Using the spin of an open shell in a 2-RDM bound: 7 electrons in 6 orbitals of the radical cation of hydroxylamine with its N–O bond stretched to 1.50 Å

H₃NO⁺, the radical cation of hydroxylamine (SMILES NO), with its N–O bond stretched from 1.30 to 1.50 Å. Bond lengths in Å: N–H4 1.02. We keep 7 electrons in 6 localized ROHF/cc-pVDZ orbitals of the doublet, and freeze the other 10. Filled in the mean field: 1 = σ(N–H4), 2 = σ(N–O), 3 = p(O). Half filled: 4 = p(N). Empty: 5 = σ*(N–O), 6 = σ*(N–H4).

H = Σ h_pq E_pq + ½ Σ (pq|rs)(E_pq E_rs − δ_qr E_ps), where E_pq = a_p†a_q + b_p†b_q, and a and b annihilate up and down electrons. Our bounds are for this finite model, defined by these rounded integrals, with h_pq = h_qp, (pq|rs) = (qp|rs) = (rs|pq) and all others zero. Repulsion integrals under 8 were replaced by their mean field. All energies are in millihartree.
h11 = −4131, h22 = −4324, h33 = −3593, h44 = −3712, h55 = −3683, h66 = −2798, h12 = −204, h15 = −120, h16 = −489, h25 = −90, h26 = 52, h34 = −113, h56 = −50
(11|11) = 810, (11|22) = 466, (11|33) = 301, (11|44) = 593, (11|55) = 461, (11|66) = 677, (22|22) = 705, (22|33) = 552, (22|44) = 529, (22|55) = 675, (22|66) = 405, (33|33) = 721, (33|44) = 380, (33|55) = 592, (33|66) = 271, (44|44) = 674, (44|55) = 528, (44|66) = 501, (55|55) = 702, (55|66) = 401, (66|66) = 662
(12|12) = 28, (14|14) = 63, (15|15) = 28, (16|16) = 155, (23|23) = 33, (24|24) = 25, (25|25) = 209, (26|26) = 18, (34|34) = 64, (35|35) = 28, (45|45) = 28, (46|46) = 24, (56|56) = 18
(11|12) = −12, (11|16) = 81, (11|25) = 144, (11|26) = 21, (11|34) = 83, (22|12) = 45, (22|15) = 37, (22|16) = 99, (22|26) = −21, (33|12) = 24, (33|15) = 22, (33|16) = 44, (33|25) = −157, (33|26) = −19, (33|34) = −112, (33|56) = 8, (44|12) = 14, (44|15) = 10, (44|16) = 140, (44|25) = 133, (44|26) = −15, (44|34) = 84, (44|56) = −23, (55|12) = 33, (55|15) = 28, (55|16) = 105, (55|25) = −37, (55|26) = −24, (55|34) = −23, (66|12) = −20, (66|15) = −8, (66|25) = 116, (66|26) = 25, (66|34) = 65
(12|15) = 26, (12|16) = 19, (12|56) = 13, (13|14) = 16, (13|46) = 8, (14|23) = 12, (14|24) = 16, (14|45) = 17, (14|46) = 33, (15|16) = 9, (15|26) = 11, (15|56) = 16, (16|25) = 53, (16|26) = −22, (16|34) = 27, (16|56) = −14, (23|24) = 9, (23|35) = −21, (23|45) = 19, (24|35) = 11, (24|45) = 23, (25|34) = 92, (25|56) = −16, (26|56) = 15, (34|56) = −8

How cheaply can we narrow the window on the energy E of the lowest doublet, and how much comes from its spin alone? The variational 2-RDM (two-electron reduced density matrix) lower bound, or bootstrap, is a semidefinite program. Its unknowns are the one- and two-body moments (expectation values), and it minimizes ⟨H⟩ under conditions that the true state meets. The moments that it finds, the minimizer, need not be those of any state. They can be taken real, and averaged over spin rotations and the changes of orbitals' signs that leave H unchanged. For an open shell, averaging over rotations makes the program smaller but the bound weaker. We start with the sum rules ⟨N⟩ = 7, ⟨E_pq N⟩ = 7⟨E_pq⟩ and ⟨S²⟩ = ¾, and with ⟨O†O⟩ ≥ 0 for every O that removes two electrons (the P condition), adds two (Q) or moves one (G). Our plan from the start is to take the state with Sz = S in place of the average over rotations. In the first step we compare that with some cheap conditions, and then we set a target for the gap. At each later step we try further conditions, going on to larger ones, up to a limit, if none gains much. We shortlist them by their results, and from that list keep the cheapest that meets the target, or else the cheapest that gains at least two thirds as much as the best.

For orbital 1, say, α1 = a1†a1, β1 = b1†b1, α1′ = 1 − α1, n1 = E11, m1 = 2 − n1, S1 is its spin, and z1, s1 and d1 project on zero, single and double occupation. A configuration lists the number of electrons in each orbital. The upper bound comes from a trial state, here the lowest doublet eigenvector, at −17633.316. Its main configurations, with their weights rounded down, are 222100 92.5%, 221200 2.3%, 211210 1.8%, 202120 1.5%, 022102 0.56%, 212110 0.25%. Numbers are computed in floating point unless they are called proved. Proved bounds are rounded outwards. Unproved energies and gains can be off by 1 in their last digit, as we round them so that they add up. Working uses the printed numbers, an expectation value given without working uses the unrounded moments, and a 0 may be a small number rounded.

Step 1. P, Q and G give −17643.168, which leaves a gap of 9.852. We show a few of the moments, rounded, in units of 10⁻⁴. We mostly pick ones that differ a lot from the trial state's, or that a test below depends on.
moment | meaning | trial state | minimizer
d6 | σ*(N–H4) doubly occupied | 65 | 104
z1 | σ(N–H4) empty | 64 | 106
m1n6 | holes in σ(N–H4) times electrons in σ*(N–H4) | 299 | 419
n5n6 | electrons in σ*(N–O) times electrons in σ*(N–H4) | 25 | 258
S1·S5 | spin correlation of σ(N–H4) and σ*(N–O) | 2 | 18
S2·S4 | spin correlation of σ(N–O) and p(N) | 1 | 89
E52 | an electron from σ(N–O) to σ*(N–O) | −643 | −676
Against the trial state, the minimizer changes the terms of H that move no electrons by +13.55. Among the others, it saves most on moving an electron from σ(N–O) to σ*(N–O) (−5.57), then two electrons from σ(N–O) and p(O) to p(N) and σ*(N–O) (−4.59), then a pair from σ(N–H4) to σ*(N–H4) (−3.45).

To find the numbered tests, we scan thousands of simple inequalities and equations at the minimizer, and pick a few that it breaks, favouring short ones with a large estimated gain.

(1) W = S1·S6 − 3 S1·S5 vanishes unless σ(N–H4) has an unpaired electron. If only orbital 6 has one too, W ≥ −¾, and if only 5 has, W ≥ −¾. If both have, W is −½ in the quartet and ½ ± ½√13 in the doublets. So, rounding down, W ≥ −(11/8) s1.
⟨(11/8) s1 + S1·S6 − 3 S1·S5⟩ = (11/8)(11) + (−6) − 3(18) ≈ −45, which is impossible. The trial state gives 69. Mixing in 45/114 ≈ 39% of the trial state would repair it, so alone it can close at most that much of the gap.

(2) X = α1′ + α2′ − α6 takes integer values, so X(X − 1) ≥ 0.
⟨½X(X − 1)⟩ = ⟨α6 + α1′α2′ − α1′α6 − α2′α6⟩ = 111 + 3 − 107 − 25 = −18, which is impossible. The trial state gives 8.1.

(3) The spin of σ*(N–H4) can't pair fully with p(N) and σ*(N–O) at once. They have spin j ≤ 1, and its product with a spin ½ is at least −(j + 1)/2. So S6·(S4 + S5) ≥ −s6.
⟨s6 + S4·S6 + S5·S6⟩ = 13 + (−16) + (−21) = −24, which is impossible. The trial state gives 24.1. So alone it can close at most 24/48.1 ≈ 50% of the gap.

Erdahl's T1 condition is ⟨O†O + OO†⟩ ≥ 0 for any sum O of products of three annihilators. The three-body terms cancel. T2 is like T1, but for products of a creator followed by two annihilators. T2′ extends T2 by letting each of its two squares add its own single annihilators, on any of the same orbitals, to O. Braces limit O to some orbitals. Three sets in braces give the orbitals for each of O's three factors. Doublet or quartet limits O to that spin. We can ask that a few orbitals have a positive reduced density matrix, with only the electron numbers and spins that the other orbitals can complete. Its higher moments are new unknowns, shared with any other condition on those orbitals.
A condition's cost is its number of Lagrange multipliers: one for an equation or inequality, and r(r + 1)/2 for each spin block with r rows, which makes 2034 for P, Q and G. Its least eigenvalue is that of its matrix at the current minimizer, in the moments' units, with a row for each distinct product of operators. Its gain is the rise in the bound when we add it and solve again. A density matrix has a row for each allowed state. Higher moments are chosen to make the least eigenvalue as large as possible, even where kept conditions share them.
Instead of averaging over rotations, we can take the member |ψ⟩ of the multiplet with Sz = S. Its up and down moments are then separate unknowns, the sum rules say that N↑ − 4, N↓ − 3 and S₊ = Σ a_p†b_p annihilate it, and each block has one change in Sz instead of one spin.
To search for good orbitals for a type of condition, we estimate the gains of many choices, solve with up to three of the most promising, and list the best. Other candidates may just take the orbitals of a numbered test. In all we solve with 16 conditions, and list 10.
condition | cost | least eigenvalue | gain
(1) alone | 1 | – | 0.071
(3) alone | 1 | – | 0.098
(2) for every choice of orbitals | 20 | – | 0.316
(3) for every choice of orbitals | 60 | – | 0.191
density matrix of {1,5,6} | 104 | −3.9 | 0.953
T1 on {1,2,5,6} | 220 | −48 | 1.976
quartet T2 on {1,2,5,6} | 300 | −53 | 1.848
T2′ on {1,5,6}†{4}{1,5,6} | 396 | −68 | 1.990
T1 on {1,6}{1,5,6}{1,2,3,4} | 490 | −56 | 2.884
P, Q and G for Sz = S | 5772 | – | 5.476
Taking Sz = S gains most in this table, but we put a low cap on the others' cost. Adding all of T1 instead would gain 5.835 at a cost of 2695. As planned, we take Sz = S from now on, and the gap falls to 4.376. We set a target of 0.3.

Step 2.
moment | meaning | trial state | minimizer
m1n6 | holes in σ(N–H4) times electrons in σ*(N–H4) | 299 | 350
n5n6 | electrons in σ*(N–O) times electrons in σ*(N–H4) | 25 | 166
α3 − β3 | spin density of p(O) | 432 | 520
α4 − β4 | spin density of p(N) | 9499 | 9408
E52E43 | electrons from σ(N–O) to σ*(N–O) and from p(O) to p(N) | −1866 | −2046

(4) In a doublet, the spins of σ(N–O) and σ*(N–O) are correlated equally along every axis, since 3 S2z S5z − S2·S5 has spin 2, which can't couple ½ to ½.
⟨3 S2z S5z − S2·S5⟩ = ⟨−½ α2′α5 + ½ β2′α5 + ½ α2′β5 + a2†b5†b2a5 − ½ β2′β5⟩ = −½(309) + ½(189) + ½(173) + 110 − ½(292) = −9.5, which is impossible.

(5) X = β4 + β6 − β1′ takes integer values, so X(X − 1) ≥ 0.
⟨½X(X − 1)⟩ = ⟨β1′ − β1′β4 − β1′β6 + β4β6⟩ = 110 − 37 − 96 + 14 = −9, which is impossible. The trial state gives 3.5. So alone it can close at most 9/12.5 ≈ 72% of the gap.

Spin-resolved P, Q and G count only the part of O|ψ⟩ whose spin equals its Sz = M ≥ 0. With O′ = [S₊, O] and O″ = [S₊, O′], its squared norm is ⟨O†O⟩ − ⟨O′†O′⟩/(2M + 2) + ⟨O″†O″⟩/(2(2M + 2)(2M + 3)). The quadrupole sum rules say that all two-body operators of spin 2 have zero expectation in a doublet. The Brillouin conditions are ⟨[H, E_pq]⟩ = 0, which holds in any eigenstate.
We solve with 14 conditions, and list 11.
condition | cost | least eigenvalue | gain
(5) alone | 1 | – | 0.031
Brillouin conditions | 15 | – | 0.000
(5) for every choice of orbitals | 20 | – | 0.034
T2 on {4,6} | 116 | −4.9 | 0.001
quadrupole sum rules | 120 | – | 0.421
T2′ on {3,4}†{1,6}{1,6} | 348 | −15 | 0.157
T1 on {1,2}{2,5,6}{2,5,6} | 400 | −27 | 0.656
density matrices of {1,4,6}, {1,5,6} and {2,4,5} | 654 | – | 1.017
spin-resolved P | 786 | −10 | 0.022
spin-resolved Q | 786 | −24 | 0.204
spin-resolved G | 3294 | −37 | 0.787
Nothing comes from the Brillouin conditions, since P, Q and G are the same in any orbitals, so that no rotation of the minimizer can lower its energy. We keep the density matrices of {1,4,6}, {1,5,6} and {2,4,5}, and the gap falls to 3.359.

Step 3.
moment | meaning | trial state | minimizer
m3 | holes in p(O) | 456 | 540
n5n6 | electrons in σ*(N–O) times electrons in σ*(N–H4) | 25 | 101
α3 − β3 | spin density of p(O) | 432 | 503
α4 − β4 | spin density of p(N) | 9499 | 9422
E52E43 | electrons from σ(N–O) to σ*(N–O) and from p(O) to p(N) | −1866 | −2030

(6) In a doublet, the spins of p(O) and σ*(N–O) are correlated equally along every axis, since S3·S5 − 3 S3z S5z has spin 2, which can't couple ½ to ½.
⟨S3·S5 − 3 S3z S5z⟩ = ⟨½ α3′α5 − ½ β3′α5 − ½ α3′β5 − a3†b5†b3a5 + ½ β3′β5⟩ = ½(18) − ½(166) − ½(12) − (−21) + ½(106) = −6, which is impossible.

We solve with 31 conditions, and list 12. From a long list like this one we also drop some at random, but never the best of all.
condition | cost | least eigenvalue | gain
T2 on {1,2} | 116 | 9.4 | 0.000
quadrupole sum rules | 120 | – | 0.317
T1 on {1,6}{2,5,6}{2,5,6} | 400 | −15 | 0.280
spin-resolved P | 786 | −5.4 | 0.026
spin-resolved Q | 786 | −12 | 0.174
density matrices of {1,2,5}, {1,2,6}, {2,5,6} and {3,4,5} | 872 | – | 0.397
T2′ on {1,2,5,6}†{1,2}{1,6} | 2508 | −9.4 | 0.162
T1 on {1,2,3,5,6} | 2660 | −22 | 0.718
spin-resolved G | 3294 | −25 | 0.530
T2 on {1,2,5,6} | 8432 | −24 | 0.806
all of T1 | 8610 | −23 | 1.565
T2 on {1,2,4,5}†{2,5,6}{1,2,4,6} | 14904 | −18 | 0.581
We keep all of T1, and the gap falls to 1.794.

Step 4. The unit is now 10⁻⁵.
moment | meaning | trial state | minimizer
m3 | holes in p(O) | 4558 | 5157
s4 | p(N) singly occupied | 95602 | 95158
α3 − β3 | spin density of p(O) | 4321 | 4788
α4 − β4 | spin density of p(N) | 94987 | 94469
E52E43 | electrons from σ(N–O) to σ*(N–O) and from p(O) to p(N) | −18657 | −19701
Against the trial state, the minimizer changes the terms of H that move no electrons by +5.16. Among the others, it saves most on moving two electrons from σ(N–O) and p(O) to p(N) and σ*(N–O) (−1.83), then a pair from σ(N–O) to σ*(N–O) (−1.51), then an electron from σ(N–O) to σ*(N–O) (−1.49).

(7) In a doublet, the spins of p(O) and p(N) are correlated equally along every axis, since S3·S4 − 3 S3z S4z has spin 2, which can't couple ½ to ½.
⟨S3·S4 − 3 S3z S4z⟩ = ⟨½ α3′α4 − ½ β3′α4 − ½ α3′β4 − a3†b4†b3a4 + ½ β3′β4⟩ = ½(142) − ½(4914) − ½(56) − 27 + ½(4813) = −34.5, which is impossible.

We solve with 9 conditions, and list 8.
condition | cost | least eigenvalue | gain
Brillouin conditions | 15 | – | 0.001
quadrupole sum rules | 120 | – | 0.103
spin-resolved Q | 786 | −51 | 0.032
spin-resolved P | 786 | −0.58 | 0.002
T2 on {2,3,4} | 1422 | −5.8 | 0.001
spin-resolved G | 3294 | −47 | 0.090
T2′ on {1,2,3,4,5}†{2,4,5}{2,3,4,5} | 14270 | −39 | 0.046
T2′ on {1,2,3,4,5} | 36960 | −102 | 0.299
We keep T2′ on {1,2,3,4,5}, and the gap falls to 1.495.

Step 5. The unit is now 10⁻⁴.
moment | meaning | trial state | minimizer
m3 | holes in p(O) | 456 | 499
s4 | p(N) singly occupied | 9560 | 9523
α3 − β3 | spin density of p(O) | 432 | 470
α4 − β4 | spin density of p(N) | 9499 | 9458
E52E43 | electrons from σ(N–O) to σ*(N–O) and from p(O) to p(N) | −1866 | −1950

condition | cost | least eigenvalue | gain
Brillouin conditions | 15 | – | 0.004
quadrupole sum rules | 120 | – | 0.056
spin-resolved Q | 786 | −0.55 | 0.009
spin-resolved P | 786 | −0.02 | 0.000
density matrices of {1,2,3}, {1,2,4}, {1,2,5} and {1,2,6} | 872 | – | 0.014
spin-resolved G | 3294 | −1.7 | 0.041
T2 on {1,2,3,5,6} | 33350 | −4.5 | 0.278
T2′ on {1,2,3,4,5}†{2,3,5,6}{2,3,4,5,6} | 35856 | −15 | 0.846
We keep T2′ on {1,2,3,4,5}†{2,3,5,6}{2,3,4,5,6}, and the gap falls to 0.649.

Step 6.
moment | meaning | trial state | minimizer
s4 | p(N) singly occupied | 9560 | 9544
n5n6 | electrons in σ*(N–O) times electrons in σ*(N–H4) | 25 | 42
α3 − β3 | spin density of p(O) | 432 | 446
α4 − β4 | spin density of p(N) | 9499 | 9481
E52 | an electron from σ(N–O) to σ*(N–O) | −643 | −648

condition | cost | least eigenvalue | gain
quadrupole sum rules | 120 | – | 0.021
spin-resolved P | 786 | −0.06 | 0.000
spin-resolved Q | 786 | −0.75 | 0.008
density matrices of {1,2,3}, {1,2,4}, {1,2,5} and {1,2,6} | 872 | – | 0.008
spin-resolved G | 3294 | −1.3 | 0.012
T2 on {1,2,4,5,6} | 33350 | −4.8 | 0.062
T2 on {1,2,3,5,6} | 33350 | −3.6 | 0.062
T2′ on {1,2,3,4,5,6}†{1,6}{1,2,3,4,5,6} | 37752 | −15 | 0.118
We keep T2′ on {1,2,3,4,5,6}†{1,6}{1,2,3,4,5,6}, and the gap falls to 0.531.

We stop here, at our limit of six steps.

The bound falls short of the target. All three spin-resolved conditions and the quadrupole sum rules, in place of our additions, would leave 3.309. Leaving out each addition in turn would lose 0.000, 0.096, 0.006, 0.747 and 0.118. For comparison, P, Q and G for Sz = S would leave 1.820 with all of T1 at a cost of 8610, or 0.117 with all of T2′ at a cost of 109632.

For the conditions that we kept, the Lagrange multipliers write H as a constant plus terms with nonnegative expectation values (a sum-of-squares certificate, too long to print). Rounding them and the trial state, checking in exact arithmetic and rounding the result outwards proves −17633.848 ≤ E ≤ −17633.316.
Evaluating the certificate in the trial state shows where the remaining gap is, rounded so as to add up: 0.011 in P, 0.011 in Q, 0.087 in G, 0.094 in all of T1, 0.028 in T2′ on {1,2,3,4,5}, 0.216 in T2′ on {1,2,3,4,5}†{2,3,5,6}{2,3,4,5,6} and 0.084 in T2′ on {1,2,3,4,5,6}†{1,6}{1,2,3,4,5,6}. The other condition has under 0.001.